Low levels of a potential that changes its power, bounded by tangent power laws

In the continuum in three dimensions, H = −∇² + V(r) (ħ = 1, mass ½), with V(r) = 30(1 + r²)^(3/4). A level (n,ℓ) has n radial nodes and angular momentum ℓ. Bound (0,0), (0,1), (1,0), (0,2), (0,3), (1,2), (0,4), (2,1) and (3,0), with errors relative to each level's kinetic energy.

Bounds are rounded outwards (lower ones down, upper ones up). Errors and gaps come from the printed numbers.

Here V′ = 45r/(1 + r²)^(1/4) is positive, and V″ = 22.5(2 + r²)/(1 + r²)^(5/4). If V is a convex function of h(r), each tangent c + a h lies below V and bounds every level from below, by min–max. Concavity gives upper bounds. Any contact radius t is valid. The tables round the best t, and give the tangent's a and c, the level in the potential a h, and the bound that results. Errors are measured from the middle of the node count's intervals, in the last table.

For h = −1/r, rV″ + 2V′ = 22.5r(6 + 5r²)/(1 + r²)^(5/4) is positive, so V is convex in h. Then a = 45t³/(1 + t²)^(1/4) and c = 15(2 + 5t²)/(1 + t²)^(1/4). The Coulomb levels give E ≥ c − 0.25a²/N², with N = n + ℓ + 1. This is best where t³V′ = 45t⁴/(1 + t²)^(1/4) equals 2N².
level | N | t | a | c | level of a h | lower | error
(0,0) | 1 | 0.46 | 4.1749 | 43.721 | −4.357 | 39.36 | 66%
(0,1) | 2 | 0.66 | 11.82 | 57.25 | −8.73 | 48.5 | 39%
(1,0) | 2 | 0.66 | 11.82 | 57.25 | −8.73 | 48.5 | 86%
(0,2) | 3 | 0.82 | 21.818 | 70.73 | −13.22 | 57.5 | 27%
(0,3) | 4 | 0.96 | 33.82 | 84.19 | −17.87 | 66.3 | 21%
(1,2) | 4 | 0.96 | 33.82 | 84.19 | −17.87 | 66.3 | 53%
(0,4) | 5 | 1.08 | 46.72 | 96.83 | −21.83 | 75.0 | 17%
(2,1) | 4 | 0.96 | 33.82 | 84.19 | −17.87 | 66.3 | 76%
(3,0) | 4 | 0.96 | 33.82 | 84.19 | −17.87 | 66.3 | 94%

For h = r², rV″ − V′ = −22.5r³/(1 + r²)^(5/4) is negative, so V is concave in h. Then a = 22.5/(1 + t²)^(1/4) and c = 7.5(4 + t²)/(1 + t²)^(1/4). The oscillator gives E ≤ c + M√a, with M = 4n + 2ℓ + 3. This is best where t³V′ = 45t⁴/(1 + t²)^(1/4) equals 0.5M².
level | M | t | a | c | level of a h | upper | error
(0,0) | 3 | 0.57 | 20.972 | 30.234 | 13.739 | 43.98 | 2.0%
(0,1) | 5 | 0.75 | 20.125 | 30.606 | 22.430 | 53.04 | 1.7%
(1,0) | 7 | 0.89 | 19.447 | 31.063 | 30.869 | 61.94 | 3.1%
(0,2) | 7 | 0.89 | 19.447 | 31.063 | 30.869 | 61.94 | 1.6%
(0,3) | 9 | 1.02 | 18.826 | 31.630 | 39.050 | 70.68 | 1.4%
(1,2) | 11 | 1.13 | 18.317 | 32.218 | 47.078 | 79.30 | 3.1%
(0,4) | 11 | 1.13 | 18.317 | 32.218 | 47.078 | 79.30 | 1.3%
(2,1) | 13 | 1.24 | 17.83 | 32.91 | 54.89 | 87.8 | 4.0%
(3,0) | 15 | 1.34 | 17.40 | 33.62 | 62.57 | 96.2 | 4.6%

For h = r^(3/2), rV″ − V′/2 = 22.5r/(1 + r²)^(5/4) is positive, so V is convex in h. Then a = 30√t/(1 + t²)^(1/4) and c = 30/(1 + t²)^(1/4). By scaling, E ≥ c + ε a^(4/7), where ε is a node-count bound for −∇² + r^(3/2).
level | ε | t | a | c | level of a h | lower | error
(0,0) | 2.708 | 0.56 | 20.970 | 28.022 | 15.412 | 43.43 | 6.1%
(0,1) | 4.2508 | 0.74 | 23.138 | 26.897 | 25.591 | 52.48 | 3.3%
(1,0) | 5.5856 | 0.87 | 24.305 | 26.058 | 34.586 | 60.64 | 5.5%
(0,2) | 5.7051 | 0.88 | 24.384 | 25.993 | 35.391 | 61.38 | 2.1%
(0,3) | 7.1 | 1.01 | 25.2894 | 25.164 | 44.972 | 70.13 | 1.5%
(1,2) | 8.3107 | 1.12 | 25.9103 | 24.483 | 53.375 | 77.85 | 3.2%
(0,4) | 8.4506 | 1.13 | 25.961 | 24.422 | 54.334 | 78.75 | 1.1%
(2,1) | 9.5209 | 1.21 | 26.34 | 23.94 | 61.72 | 85.6 | 4.2%
(3,0) | 10.731 | 1.31 | 26.747 | 23.37 | 70.18 | 93.5 | 4.3%

A validated node count gives the true levels. They are shown with the gap between the best bounds above, the uncertified kinetic energy and mean radius, and the local power 1 + rV″/V′ there:
level | E between | envelope gap | ⟨T⟩ | ⟨r⟩ | power
(0,0) | 43.841 and 43.842 | 8.1% | 6.76 | 0.531 | 1.89
(0,1) | 52.846 and 52.847 | 5.0% | 11.1 | 0.714 | 1.83
(1,0) | 61.474 and 61.475 | 8.6% | 15.1 | 0.817 | 1.80
(0,2) | 61.697 and 61.698 | 3.7% | 15.3 | 0.864 | 1.79
(0,3) | 70.411 and 70.412 | 2.8% | 19.3 | 0.995 | 1.75
(1,2) | 78.588 and 78.589 | 6.3% | 23.0 | 1.07 | 1.73
(0,4) | 79.001 and 79.002 | 2.4% | 23.3 | 1.11 | 1.72
(2,1) | 86.72 and 86.73 | 8.2% | 26.7 | 1.15 | 1.72
(3,0) | 94.81 and 94.82 | 8.9% | 30.3 | 1.23 | 1.70

Of the eight steps between these levels in order of energy, the envelopes prove (0,0) < (0,1), (0,1) < (1,0), (0,2) < (0,3), (0,3) < (1,2), (0,4) < (2,1) and (2,1) < (3,0). Convexity in −1/r itself (Baumgartner–Grosse–Martin) puts (1,0) above (0,1), (1,2) above (0,3), (2,1) above (1,2) and (3,0) above (2,1), in fact by 8.6, 8.2, 8.1 and 8.1. Concavity in r² puts (1,0) below (0,2) and (1,2) below (0,4), in fact by 0.22 and 0.41.